Quantum energy of scalar vibrations on a three-dimensional net with coordination 3, 4, 5 and 6 at T = 1/2

The infinite net has sites A, B, C and D in each cell (r₁,r₂,r₃). The bonds are A–B, A–B(0,−1,0), A–D(−1,0,−1), B–C, B–C(−1,0,0), B–C(0,0,−1), B–D, C–D, C–D(0,1,0) and their translates, where a bare letter means cell 0. Each site has one displacement u, with mass 2 on A and 1 on B, C, D. Bonds have energy ½κ(u − u′)², with κ = 1 on every bond. With ħ and Boltzmann's constant 1, bound W, the excess of the quantum over the classical mean energy per mode.

Bounds are rounded outwards (lower ones down, upper ones up), and the gaps between them come from the printed numbers. The factor by which the site weights grow is rounded up to a multiple of 1/2.

W is the mean of g = T(y coth y − 1), y = √x, over the eigenvalues x = ω² of D, the matrix of force constants with each row divided by the mass of its site. As a sum of 2Tx/(x + ν²) over Matsubara frequencies ν, g(x) has derivatives of alternating sign. The absolute entries of D map the site weights (1, 6, 5, 3) to (9, 56, 49, 29), at most 10 times as much, so x ≤ 10.

Site A has three springs to mass 1, so Dᵢᵢ = 3/2 and (D²)ᵢᵢ = (3/2)² + 3×1/2 = 15/4.
Site B has two springs to mass 2 and four springs to mass 1, so Dᵢᵢ = 6 and (D²)ᵢᵢ = 6² + 2×1/2 + 4×1 = 41.
Site C has five springs to mass 1, so Dᵢᵢ = 5 and (D²)ᵢᵢ = 5² + 5×1 = 30.
Site D has one spring to mass 2 and three springs to mass 1, so Dᵢᵢ = 4 and (D²)ᵢᵢ = 4² + 1/2 + 3×1 = 39/2.

For k = 0, 1, …, the moments mₖ = ⟨xᵏ⟩ begin 1, 33/8, 377/16, 4929/32, 68785/64, 997593/128, 14851625/256, 225418625/512. The means of (10 − x)xᵏ begin 47/8, 283/16, 2611/32, 29795/64, 378107/128, 5100235/256.

A Gauss, Radau or Lobatto rule replaces the spectrum by a few weighted nodes with the same moments up to order K, fixing none, one or both ends of x's range as nodes. The others are the roots of a polynomial that is orthogonal under the weight which vanishes at those ends. The rule integrates a Hermite interpolant of g, whose remainder has one sign, so rules with a node at 0 give lower bounds and the others upper bounds.
K = 1: Lobatto gives (47/80) g(0) + (33/80) g(10), so W ≥ 0.448.
   Gauss gives g(33/8), so W ≤ 0.552.
K = 2: Radau gives (419/1508) g(0) + 0.7221 g(377/66), so W ≥ 0.516.
   Radau gives 0.8406 g(283/94) + (419/2628) g(10) ≈ 0.3558 + 0.1733, so W ≤ 0.530.
K = 3: Lobatto gives 0.2041 g(0) + 0.71176 g(2611/566) + 0.0841587 g(10) ≈ 0 + 0.42960 + 0.09146, so W ≥ 0.5210.
   Gauss, from the roots of 838x² − 7275x + 10264, gives 0.54200 g(1.7729) + 0.45800 g(6.9085) ≈ 0.14394 + 0.37921, so W ≤ 0.5232.
K = 4: Radau, from the roots of 10264x² − 102918x + 204613, gives 0.1071 g(0) + 0.5235 g(2.733) + 0.369385 g(7.29402) ≈ 0 + 0.20389 + 0.31863, so W ≥ 0.52252.
   Radau, from the roots of 21314x² − 165363x + 201833, gives 0.473636 g(1.5173) + 0.494107 g(6.2412) + 0.0322567 g(10) ≈ 0.10918 + 0.37855 + 0.03506, so W ≤ 0.52279.
K = 5: Lobatto, from the roots of 807332x² − 7302384x + 12436919, gives 0.07863 g(0) + 0.48284142 g(2.2756733) + 0.42068731 g(6.7694085) + 0.01784064 g(10) ≈ 0 + 0.16025557 + 0.34297989 + 0.01938948, so W ≥ 0.522624.
   Gauss, from the roots of 116916x³ − 1563592x² + 5727447x − 4792300, gives 0.3640682 g(1.187533) + 0.37433814 g(4.4778222) + 0.26159366 g(7.7082806) ≈ 0.0669293 + 0.2205688 + 0.2351713, so W ≤ 0.522670.
K = 6: Radau, from the roots of 4792300x³ − 70703064x² + 301068793x − 328254888, gives 0.04302 g(0) + 0.401926 g(1.67318) + 0.3430644 g(5.185241) + 0.211985 g(7.89505) ≈ 0 + 0.101287 + 0.227374 + 0.193994, so W ≥ 0.522655.
   Radau, from the roots of 26077940x³ − 321293752x² + 1064428079x − 808853284, gives 0.324839122 g(1.08255334) + 0.3493743 g(3.909749) + 0.3183219 g(7.328217) + 0.00746466 g(10) ≈ 0.05477298 + 0.18422224 + 0.27555312 + 0.00811270, so W ≤ 0.522662.

Gaps are relative to the last row's midpoint, W ≈ 0.523.
K | W ≥ | W ≤ | gap/W
6 | 0.5226552 | 0.5226611 | 0.0011%
7 | 0.52265737 | 0.52265837 | 0.00019%
8 | 0.52265804 | 0.52265818 | 2.7×10⁻⁵%
These rules and 16 exact moments took 0.1 s. The Wigner–Kirkwood series begins 11/16 − 377/1440 + 1643/10080 − 13757/120960 ≈ 0.4750. At K = 8, knowing only x ≤ 20 gives W ≤ 0.52265825, and having no ceiling W ≤ 0.52265837, which multiply the gap by 1.5 and 2.4.

Taking diagonal elements on A alone, with moments 1, 3/2, 15/4, 127/8, 1463/16, 19319/32, …, bounds its kinetic energy per coordinate: 0.359625736 ≤ ⟨p²/2m⟩ ≤ 0.359625764, where classically it is 1/4.